Ising model on the checkerboard lattice, with J₁, J₂, J₃, J₄, J₅′ and h

The infinite checkerboard lattice consists of the integer points (x, y) with x + y odd, with metric R² = x² + y². Only symmetries that also keep the grid of points with x and y both even count. Each site has a spin σ = ±1, and H = Σ J σᵢσⱼ − Σ h σᵢ, counting each pair once, with couplings labelled by symmetry class.

class | R² | example | pairs per site
1 | 2 | (1,0) to (0,1) | 2
2 | 4 | (−1,0) to (1,0) | 1
3 | 8 | (−1,0) to (1,2) | 2
4 | 10 | (3,0) to (0,1) | 4
5′ | 16 | (0,1) to (4,1) | 1

Bound the ground-state energy per site, E₀, for (J₁, J₂, J₃, J₄, J₅′, h) = (−4, 2, 3, 4, 4, 35), (6, 2, 2, 3, 1, 38), (5, −1, 5, 2, −5, 1), (3, 1, 1, −1, 1, 9) and (10, 11, 10, 3, 9, 43).

With spatial averages M = ⟨σ⟩ and C = ⟨σᵢσⱼ⟩, the energy per site is E = 2J₁C₁ + J₂C₂ + 2J₃C₃ + 4J₄C₄ + J₅′C₅′ − hM. An inequality that holds in every state of a small cluster can be averaged over all the cluster's symmetry images. That makes it a linear constraint on these moments in any configuration, periodic or not. Below, a, b, c, … are the values on a cluster's sites, in order, and brackets give the classes of their pairs. Each step adds a constraint that the last optimum violates, and minimizes E again. The steps were picked from a wider search, with the final certificate known.

For (−4, 2, 3, 4, 4, 35), E = −35M − 8C₁ + 2C₂ + 6C₃ + 16C₄ + 4C₅′. Term by term, E ≥ −71 at the moments (M, C₁, C₂, C₃, C₄, C₅′) = (1, 1, −1, −1, −1, −1).
On the pair a (3,0), b (0,1) [in class 4], L₁ = ⟨(1−a)(1−b)⟩ = 1 − 2M + C₄ ≥ 0. It was −2 at the last optimum; now linear programming gives E ≥ −39 at (1, 1, −1, −1, 1, −1).
On (0,1), (4,1) [in class 5′], L₂ = ⟨(1−a)(1−b)⟩ = 1 − 2M + C₅′ ≥ 0. It was −2; now E ≥ −36 at (0, 1, −1, −1, −1, −1).
On the straight row a (0,−1), b (1,0), c (2,1) [ab, bc in class 1; ac in 3], ⟨(a−b+c)²⟩ = 3 − 4C₁ + 2C₃ ≥ 1, as the sum is odd, so L₃ = 1 − 2C₁ + C₃ ≥ 0. It was −2; now E ≥ −28 at (0, 0, −1, −1, −1, −1).
On (0,−1), (3,0), (1,2) [bc in 3; ab, ac in 4], (a+b+c)² ≥ 1 gives L₄ = 1 + C₃ + 2C₄ ≥ 0. It was −2; now E ≥ −51/2 at (1/2, 0, −1, −1, 0, 0).
On (−1,0), (1,0) [in class 2], L₅ = ⟨(1−a)(1−b)⟩ = 1 − 2M + C₂ ≥ 0. It was −1; now E ≥ −24 at (0, 1, −1, 1, −1, −1).
On (−1,0), (1,0), (0,1) [ac, bc in 1; ab in 2], (a+b−c)² ≥ 1 gives L₆ = 1 − 2C₁ + C₂ ≥ 0. It was −2; now E ≥ −71/3 at (1/3, 1/3, −1/3, −1/3, −1/3, −1/3).
On a (−1,0), b (1,0), c (2,1), d (0,3) [bc in 1; ab in 2; cd in 3; ac, ad, bd in 4], ⟨(a+b+c+d−1)²⟩ = 5 − 8M + 2C₁ + 2C₂ + 2C₃ + 6C₄ ≥ 1, so L₇ = 2 − 4M + C₁ + C₂ + C₃ + 3C₄ ≥ 0. It was −2/3; now E ≥ −91/4 at (1/4, 1/2, 0, 0, −1/2, −1/2).
On a (0,−1), b (1,0), c (3,0), d (0,1) [ab, bd in 1; ad, bc in 2; ac, cd in 4], ⟨(a−b+c+d−1)²⟩ = 5 − 4M − 4C₁ + 4C₄ ≥ 1, so L₈ = 1 − M − C₁ + C₄ ≥ 0. It was −1/4; now E ≥ −157/7 at (3/7, 3/7, −1/7, −1/7, −1/7, −1/7).
On a (−1,0), b (1,0), c (−2,1), d (2,1), e (0,3) [ac, bd in 1; ab in 2; ce, de in 3; ad, ae, bc, be in 4; cd in 5′], ⟨(a+b+c+d+e−2)²⟩ = 9 − 20M + 4C₁ + 2C₂ + 4C₃ + 8C₄ + 2C₅′ ≥ 1, so L₉ = 4 − 10M + 2C₁ + C₂ + 2C₃ + 4C₄ + C₅′ ≥ 0. It was −4/7; now E ≥ −43/2 at (1/2, 1/2, 0, 0, 0, 0).
The certificate is E + 43/2 = (9/2)L₁ + (19/8)L₂ + (11/4)L₃ + (3/8)L₆ + 5L₈ + (13/8)L₉, in which no term is negative. From above, a search of periodic cells suggests σ = −1 only at (1,0), (0,1), (2,1), (1,2), with periods (4,4), (4,−4) (16-site 2√2×2√2 cell). Per cell 8 of 32, 8 of 16, 16 of 32, 32 of 64 and 8 of 16 pairs are antiparallel, which matches the optimum, so E₀ = −43/2.
Relative to the ordering energy (a uniformly random configuration’s energy minus this one’s), 43/2, the gap went 230%, 81%, 67%, 30%, 19%, 12%, 10%, 5.8%, 4.3%, 0, and dropping one constraint reopens it to 7.0% (L₁), 15% (L₂), 26% (L₃), 5.8% (L₈) or 4.3% (L₉). Dropping just L₆ costs nothing. For general couplings the multipliers are (3h − 2J₁ − 2J₂ − 4J₃ − 16J₄ − 6J₅′)/2 on L₁, (6J₅′ + h − 2J₁ − 2J₂ − 4J₃ − 8J₄)/8 on L₂, (4J₃ + h − 2J₁ − 2J₂ − 8J₄ − 2J₅′)/4 on L₃, (6J₂ + h − 2J₁ − 4J₃ − 8J₄ − 2J₅′)/8 on L₆, 8J₄ + 2J₅′ − h on L₈ and (2J₁ + 2J₂ + 4J₃ + 8J₄ + 2J₅′ − h)/8 on L₉. Varying h alone, the proof holds for 32 ≤ h ≤ 40.

For (6, 2, 2, 3, 1, 38), E = −38M + 12C₁ + 2C₂ + 4C₃ + 12C₄ + C₅′. With L₁ to L₉, E ≥ −31 at (1, −1, 1, 1, 1, 1).
On (1,0), (0,1) [in class 1], L₁₀ = ⟨(1−a)(1−b)⟩ = 1 − 2M + C₁ ≥ 0. It was −2; now E ≥ −19 at (1/3, −1/3, 1, −1/3, −1/3, 1).
On a (2,−1), b (−1,0), c (0,1), d (1,2) [bc, cd in 1; ac, bd in 3; ab, ad in 4], ⟨(a+b+c+d−1)²⟩ = 5 − 8M + 4C₁ + 4C₃ + 4C₄ ≥ 1, so L₁₁ = 1 − 2M + C₁ + C₃ + C₄ ≥ 0. It was −2/3, but (0, −1, 1, 1, −1, −1) still reaches −19.
On a (1,0), b (3,0), c (0,1), d (4,1) [ac, bd in 1; ab in 2; ad, bc in 4; cd in 5′], ⟨(a+b+c+d−1)²⟩ = 5 − 8M + 4C₁ + 2C₂ + 4C₄ + 2C₅′ ≥ 1, so L₁₂ = 2 − 4M + 2C₁ + C₂ + 2C₄ + C₅′ ≥ 0. It was −2; now E ≥ −55/3 at (1/3, −1/3, 1/3, 1/3, −1/3, 1/3).
The certificate is E + 55/3 = 4L₁ + L₇ + (2/3)L₉ + (22/3)L₁₀ + (5/3)L₁₁ + (1/3)L₁₂. Take σ = −1 only at (1,0), (3,0), (1,2), (1,4), with periods (4,0), (2,6) (12-site cell). Per cell 16 of 24, 4 of 12, 8 of 24, 32 of 48 and 4 of 12 pairs are antiparallel, which matches the optimum, so E₀ = −55/3.
Relative to the ordering energy, 55/3, the gap went 69%, 3.6%, 3.6%, 0, and dropping one constraint reopens it to 9.9% (L₁), 3.6% (L₇), 3.6% (L₉), 69% (L₁₀), 3.6% (L₁₁) or 3.6% (L₁₂). The simpler choice of σ = −1 only where y ≡ 1 mod 4 (4-site cell) has moments (1/2, 0, 0, 0, 0, 1), so the certificate's nonzero term is L₁₂ = 1, and it lies (1/3)·1 = 1/3 above the lower bound.

For (5, −1, 5, 2, −5, 1), E = −M + 10C₁ − C₂ + 10C₃ + 8C₄ − 5C₅′. With L₁ to L₁₂, E ≥ −51/2 at (−1/2, −1, 1, −1, 0, 1).
On the sites of L₃, (a+b+c)² ≥ 1 gives L₁₃ = 1 + 2C₁ + C₃ ≥ 0. It was −2; now E ≥ −16 at (0, 0, 1, −1, 0, 1).
The certificate is E + 16 = (15/4)L₄ + (1/2)L₁₁ + (19/4)L₁₃ + (1 − C₂) + (1 + C₃) + 5(1 − C₅′). Take σ = −1 only at (1,0), (3,0), (0,1), (0,3), with periods (4,0), (0,4) (8-site 2×2 cell). Per cell 8 of 16, 0 of 8, 16 of 16, 16 of 32 and 0 of 8 pairs are antiparallel, which matches the optimum, so E₀ = −16.
Relative to the ordering energy, 16, the gap went 59%, 0, and dropping one constraint reopens it to 47% (L₄), 2.5% (L₁₁) or 59% (L₁₃). As C₄ = (1/2)L₄ − (1/2)(1 + C₃), any configuration within ε of E₀ has −(1/2)ε ≤ C₄ ≤ (2/15)ε.

For (3, 1, 1, −1, 1, 9), E = −9M + 6C₁ + C₂ + 2C₃ − 4C₄ + C₅′. With L₁ to L₁₃, E ≥ −21/2 at (1/2, 0, 0, −1, 1, 0).
On the sites of L₈, ⟨(a+b−c+d−1)²⟩ = 5 − 4M + 4C₁ − 4C₄ ≥ 1, so L₁₄ = 1 − M + C₁ − C₄ ≥ 0. It was −1/2; now E ≥ −25/3 at (1/3, 0, −1/3, −1, 2/3, −1/3).
On a (0,−1), b (1,0), c (−2,1), d (2,1), e (3,2), f (1,4), add these lines, whose means follow the arrows:
  −(c + f) − 2(a + b + d + e) → −10M
  ab + bd + de → 3C₁
  ac + ad + be + ef → 4C₃
  bf + cd → 2C₅′
  ae − cf → 0, in a further class 6, with R² = 18
Over 2⁶ states the least sum is −5, so L₁₅ = 5 − 10M + 3C₁ + 4C₃ + 2C₅′ ≥ 0. It was −3; now E ≥ −38/5 at (0, −1/5, −1, −3/5, 4/5, −1).
On the square a (0,−1), b (−1,0), c (1,0), d (0,1) [ab, ac, bd, cd in 1; ad, bc in 2], ⟨(a+b+c+d−1)²⟩ = 5 − 8M + 8C₁ + 4C₂ ≥ 1, so L₁₆ = 1 − 2M + 2C₁ + C₂ ≥ 0. It was −2/5; now E ≥ −113/15 at (−1/15, −1/15, −1, −13/15, 1, −1).
On a (1,−2), b (0,−1), c (2,−1), d (−1,0), e (3,0), f (0,1), g (2,1), k (1,2), add:
  −4(a + d + e + k) → −16M
  2(bd + ce + df + eg) → 8C₁
  bf + cg → 2C₂
  4(ad + ae + dk + ek) − 2(bg + cf) → 12C₃
  −2(af + ag + bk + ck) − 3(be + cd + dg + ef) → −20C₄
  4ak → 4C₅′
Over 2⁸ states the least sum is −18, so L₁₇ = 9 − 8M + 4C₁ + C₂ + 6C₃ − 10C₄ + 2C₅′ ≥ 0. It was −134/15; now E ≥ −13/2 at (1/2, 0, 0, 0, 1/2, 0).
The certificate is E + 13/2 = (1/8)L₂ + (1/16)L₁₀ + (11/4)L₁₄ + (5/16)L₁₅ + (7/8)L₁₆ + (1/8)L₁₇. Take σ = −1 only at (3,0), (−2,1), (0,1), (3,2), with periods (4,4), (4,−4) (16-site 2√2×2√2 cell). Per cell 16 of 32, 8 of 16, 16 of 32, 16 of 64 and 8 of 16 pairs are antiparallel, which matches the optimum, so E₀ = −13/2.
Relative to the ordering energy, 13/2, the gap went 62%, 28%, 17%, 16%, 0, and dropping one constraint reopens it to 1.6% (L₂), 23% (L₁₄), 4.8% (L₁₅), 11% (L₁₆) or 16% (L₁₇). Dropping just L₁₀ costs nothing. The simpler choice of σ = −1 only where y ≡ 0 mod 3 (6-site cell) has moments (1/3, −1/3, 1/3, −1/3, 1/3, 1/3), so the certificate's nonzero terms are L₂ = 2/3 and L₁₇ = 2/3, and it lies (1/8)·(2/3) + (1/8)·(2/3) = 1/6 above the lower bound.

For (10, 11, 10, 3, 9, 43), E = −43M + 20C₁ + 11C₂ + 20C₃ + 12C₄ + 9C₅′. With L₁ to L₁₇, E ≥ −183/5 at (−1/15, −1/15, −1, −13/15, −1/15, −1).
On (0,−1), (−2,1), (2,1) [ab, ac in 3; bc in 5′], (a+b+c)² ≥ 1 gives L₁₈ = 1 + 2C₃ + C₅′ ≥ 0. It was −26/15; now E ≥ −105/4 at (1/4, 0, −1/2, −1/2, 0, 0).
On a (0,−1), b (−1,0), c (1,0), d (−2,1), e (0,1), f (2,1), g (−1,2), k (1,2), add:
  −2(a + b + c + d + f + g + k) → −14M
  ab + ac + bd + cf + dg + fk → 6C₁
  bc + gk → 2C₂
  ad + af + bk + cg → 4C₃
  ag + ak + bf + cd + dk + fg → 6C₄
  2df → 2C₅′
  bg + ck − (de + ef) → 0, in a further class 2′, with R² = 4
Over 2⁸ states the least sum is −6, so L₁₉ = 3 − 7M + 3C₁ + C₂ + 2C₃ + 3C₄ + C₅′ ≥ 0. It was −1/4; now E ≥ −763/30 at (3/10, 0, −2/5, −17/30, 1/6, 2/15).
On a (0,−1), b (−3,0), c (1,0), d (0,1) [ac, cd in 1; ad in 2; ab, bd in 4; bc in a further class 5, with R² = 16], ⟨(a−b+c+d−1)²⟩ = 5 − 4M + 4C₁ + 2C₂ − 4C₄ − 2C₅ ≥ 1, so 2 − 2M + 2C₁ + C₂ − 2C₄ − C₅ ≥ 0. On the square a (1,−2), b (−1,0), c (3,0), d (1,2) [ab, ac, bd, cd in 3; bc in 5; ad in 5′], ⟨(a+b+c+d−1)²⟩ = 5 − 8M + 8C₃ + 2C₅′ + 2C₅ ≥ 1, so 2 − 4M + 4C₃ + C₅′ + C₅ ≥ 0. Adding these two cancels C₅ and leaves L₂₀ = 4 − 6M + 2C₁ + C₂ + 4C₃ − 2C₄ + C₅′ ≥ 0. It was −2/3; now E ≥ −127/5 at (1/5, 0, −3/5, −3/5, 0, 1/5).
On a (1,−2), b (0,−1), c (−1,0), d (1,0), e (3,0), f (−2,1), g (0,1), k (2,1), l (1,2), m (0,3), add:
  −(a + e + f + k + l + m) − 2(b + c + d + g) → −14M
  ab + bc + bd + cf + cg + dg + kl → 7C₁
  bg + cd + de + gm → 4C₂
  ac + ae + bf + bk + cl + el + fm + km → 8C₃
  ak + be + bl + ck + cm + fl → 6C₄
  2(al + fk) → 4C₅′
  af − em → 0, in class 6
Over 2¹⁰ states the least sum is −9, so L₂₁ = 9 − 14M + 7C₁ + 4C₂ + 8C₃ + 6C₄ + 4C₅′ ≥ 0. It was −1/5; now E ≥ −301/12 at (1/4, 0, −1/2, −5/12, 1/12, −1/6).
The certificate is E + 301/12 = (23/24)L₅ + (29/24)L₁₆ + (1/6)L₁₈ + (3/2)L₁₉ + L₂₀ + (19/12)L₂₁. Take σ = −1 only at (−1,−6), (3,−6), (7,−6), (4,−5), (6,−5), (3,−4), (7,−4), (−2,−3), (0,−3), (−3,−2), (1,−2), (4,−1), (6,−1), (−3,0), (1,0), (5,0), (−2,1), (0,1), (−3,2), (1,2), (5,2), (4,3), (6,3), (−3,4), (1,4), (−2,5), (0,5), (3,6), (7,6), (4,7), (6,7), (−1,8), (3,8), (7,8), (−2,9), (0,9), with periods (12,0), (0,16) (96-site cell). Per cell 96 of 192, 72 of 96, 136 of 192, 176 of 384 and 56 of 96 pairs are antiparallel, which matches the optimum, so E₀ = −301/12.
Relative to the ordering energy, 301/12, the gap went 46%, 4.7%, 1.4%, 1.3%, 0, and dropping one constraint reopens it to 1.1% (L₅), 3.8% (L₁₆), 0.030% (L₁₈), 1.0% (L₁₉), 1.4% (L₂₀) or 1.3% (L₂₁). As C₂ = −1/2 + (1/4)L₅ − (1/4)L₁₆ − L₁₈ − L₁₉ + (1/2)L₂₁, any configuration within ε of E₀ has −1/2 − 6ε ≤ C₂ ≤ −1/2 + (6/19)ε.

The searches whose results were kept took 2 s.